Two electrons on a 3-sphere, between two solvable couplings

Two electrons on the surface of a 3-sphere in ℝ⁴ have H = −½(∇₁² + ∇₂²) + V, with V = 15/r along the chord r, for unit radius. For a radius of 15 bohr the energy is E/225 hartree. E is the lowest level of symmetry ³P°, whose states are functions of r times z₁ − z₂.

Bounds are rounded outwards (lower ones down, upper ones up), and λ's fraction of the way between the solvable couplings is rounded down. Relative errors come from the printed numbers.

Write the state as f(r) times the free state with orbital momenta 0 and 1. On f, H = 3/2 + K + V, and means ⟨…⟩ have the weight r⁴(4 − r²)^(1/2) on [0, 2]. Here Krᵏ = ¼k(k + 6) rᵏ − k(k + 3) rᵏ⁻². With V = λ/r and ε = E − 3/2, f = Σcₖrᵏ needs k(k + 3)cₖ = λcₖ₋₁ + [¼(k − 2)(k + 4) − ε]cₖ₋₂, with c₀ = 1.

To end at degree 3 the series needs ε = 27/4, and then c₁ = (1/4)λ, c₂ = −27/40 + (1/40)λ², c₃ = −(77/720)λ + (1/720)λ³ and c₄ = 297/4480 − (253/40320)λ² + (1/20160)λ⁴. The largest zero of c₄, λ² = 253/4 + √(42625/16), λ ≈ 10.7175, gives the nodeless ground state f ≈ 1 + 2.679r + 2.197r² + 0.5636r³.

To end at degree 4 the series needs ε = 10, and then c₁ = (1/4)λ, c₂ = −1 + (1/40)λ², c₃ = −(49/288)λ + (1/720)λ³, c₄ = 3/14 − (461/40320)λ² + (1/20160)λ⁴ and c₅ = (6187/322560)λ − (643/1612800)λ³ + (1/806400)λ⁵. The largest zero of c₅, λ² = 643/4 + √(165969/16), λ ≈ 16.2049, gives likewise f ≈ 1 + 4.051r + 5.565r² + 3.153r³ + 0.6324r⁴.

ε(λ) is concave, being a minimum of linear functions, and λ = 15 lies at least 0.78042 of the way from 10.7175 to 16.2049, so ε ≥ 27/4 + 0.78042 × 13/4 ≥ 9.2863. The two exact states, used as trial states, give the tangents 27/4 + 4.2825 × 0.60029 ≤ 9.3208 and 10 − 1.2049 × 0.58539 ≤ 9.2947, whose slopes are their means of 1/r.

At λ = 15 itself, take ε = 9.21, the best from a scan, and stop at degree 4, working with exact coefficients and rounding only for display:
f ≈ 1 + 3.75r + 4.704r² + 2.3658r³ + 0.39213r⁴
(K + V − 9.21)f ≈ 0.06201r³ + 0.3098r⁴.
Both are positive, so Barta gives ε ≥ 9.21.
With 10.52 and degree 3:
f ≈ 1 + 3.75r + 4.573r² + 1.98375r³
(K + V − 10.52)f ≈ −0.05971r² − 7.479r³.
Their signs differ everywhere, so the mean energy is lower and ε ≤ 10.52.

⟨Krᵏ⟩ = 0 and ⟨r⟩ = μ = (512/105)/π ≈ 1.552140 give ⟨r²⟩ = 5/2, ⟨r³⟩ = (8/3)μ, ⟨r⁴⟩ = 7, ⟨r⁵⟩ = (256/33)μ, ⟨r⁶⟩ = 21, ⟨r⁷⟩ = (10240/429)μ and ⟨r⁸⟩ = 66. So Barta's unrounded f has ⟨f²⟩ ≈ 1098.8, mean 9.21 + 0.08309404 and variance 0.0002283. The series ends at degree 5 with one change of sign at λ ≈ 12.85, where the second level is therefore at least 55/4, and it rises with λ, so Temple subtracts 0.0002283/(55/4 − 9.29309404).

Against the estimate ε ≈ 9.29305580 from 14 powers:
method | ε | relative error
chord | ≥ 9.2863 | 0.073%
series of degree 4 | ≥ 9.21 | 0.89%
Temple | ≥ 9.293042 | 0.00015%
better tangent | ≤ 9.2947 | 0.018%
series of degree 3 | ≤ 10.52 | 13%
mean of Barta's f | ≤ 9.293095 | 0.00042%
Hence 10.793042 ≤ E ≤ 10.793095.